First stop band for sound in a laminate of two layers

Longitudinal waves cross an infinite laminate of period 1, obeying −(p u′)′ = λ w u with λ = (2πν)². Its layers have thicknesses d = 0.9 and 0.1, moduli p = 50 and 1, and densities w = 1 and 2. Bound the frequencies ν₁ and ν₂ at the edges of the first gap.

Bounds are rounded outwards (lower ones down, upper ones up). Percentages come from the printed numbers, and those after “at least” are rounded down.

The edges are the two lowest antiperiodic eigenvalues λⱼ = 1/xⱼ, and by Hadamard's theorem the period's transfer matrix has (2 + tr T)/4 = Π(1 − λxⱼ). A layer with r = d/p, m = wd and φ² = λrm multiplies (u, pu′) by [[cos φ, r sin φ/φ], [−λm sin φ/φ, cos φ]]. The running product T is a power series with exact rational coefficients, shown here cut short and rounded:

through layer | r | m | T₁₁ | T₁₂ | T₂₁ | T₂₂
1 | 0.018 | 0.9 | 1 − 0.0081λ + 1.0935×10⁻⁵λ² | 0.018 − 0.0000486λ | −0.9λ + 0.00243λ² | 1 − 0.0081λ + 1.0935×10⁻⁵λ²
2 | 0.1 | 0.2 | 1 − 0.1081λ + 0.00065160λ² | 0.118 − 0.0013719λ | −1.1λ + 0.013717λ² | 1 − 0.0217λ + 0.00013032λ²

The full, unrounded product has
(2 + tr T)/4 ≈ 1 − 0.03245 λ + 0.0001954808 λ² − 4.704588×10⁻⁷ λ³ + 6.065558×10⁻¹⁰ λ⁴ − 4.865926×10⁻¹³ λ⁵ + …

The xⱼ are the Green's operator's eigenvalues, all positive, and Newton's identities give its traces sₙ = Σ xⱼⁿ:
s₁ = Σr Σm/4 = 0.118×1.1/4 = 0.03245
s₂ ≈ 0.03245 s₁ − 0.0001954808 × 2 ≈ 0.0006620409
s₃ ≈ 0.03245 s₂ − 0.0001954808 s₁ + 4.704588×10⁻⁷ × 3 ≈ 1.655125×10⁻⁵
s₄ ≈ 0.03245 s₃ − 0.0001954808 s₂ + 4.704588×10⁻⁷ s₁ − 6.065558×10⁻¹⁰ × 4 ≈ 4.205119×10⁻⁷
s₅ ≈ 0.03245 s₄ − 0.0001954808 s₃ + 4.704588×10⁻⁷ s₂ − 6.065558×10⁻¹⁰ s₁ + 4.865926×10⁻¹³ × 5 ≈ 1.070437×10⁻⁸

Since x₁ ≤ s₁, ν₁ ≥ 0.883 (Lyapunov, Krein). The ratio sₙ/sₙ₋₁ bounds x₁ from below, being a weighted mean of the xⱼ. Likewise the roots of (s₃ − xs₂)(s₅ − xs₄) = (s₄ − xs₃)² are Ritz values, and bound x₁ and x₂ from below. From these s₂ to s₅, x² − 0.0284653x + 7.64669×10⁻⁵ ≈ 0, so x₁ ≥ 0.025462 and x₂ ≥ 0.00300. Each leaves less of s₅ for the other: x₁⁵ + x₂⁵ ≤ s₅, with x₂ ≤ x₁, gives x₁ ≤ 0.025464 and x₂ ≤ 0.00476. The exact traces confirm all four. Without rounding, in terms of ν = 1/(2π√x), and ending at other traces, against a true gap of about 1.7202 (uncertified, from the roots of 2 + tr T):

last trace | ν₁ | ν₂ | share of the gap proved
1 | ≥ 0.883 | ≥ 1.24 | none
2 | [0.992, 1.115] | ≥ 1.27 | 9.01%
3 | [0.9969, 1.0066] | ≥ 1.61 | 35.1%
4 | [0.99735, 0.99789] | [1.97, 3.79] | 56.5%
5 | [0.997389, 0.997408] | [2.33, 2.91] | 77.5%
6 | [0.9973920, 0.9973928] | [2.54, 2.77] | 89.7%
7 | [0.9973921, 0.9973922] | [2.653, 2.733] | 96.2%
8 | [0.9973921, 0.9973922] | [2.695, 2.723] | 98.7%
9 | [0.9973921, 0.9973922] | [2.7101, 2.7191] | 99.6%

Nine traces take 17 ms and forbid 0.9973922 < ν < 2.7101, a band 92% as wide as its central frequency. By their upper bounds, the two edges supply at least 78% and 10% of s₁, and 99% and 0.24% of s₃. The travel time is Σ√(rm) ≈ 0.1273 + 0.1414, so Bragg's condition gives ν ≈ 1.86, inside the gap.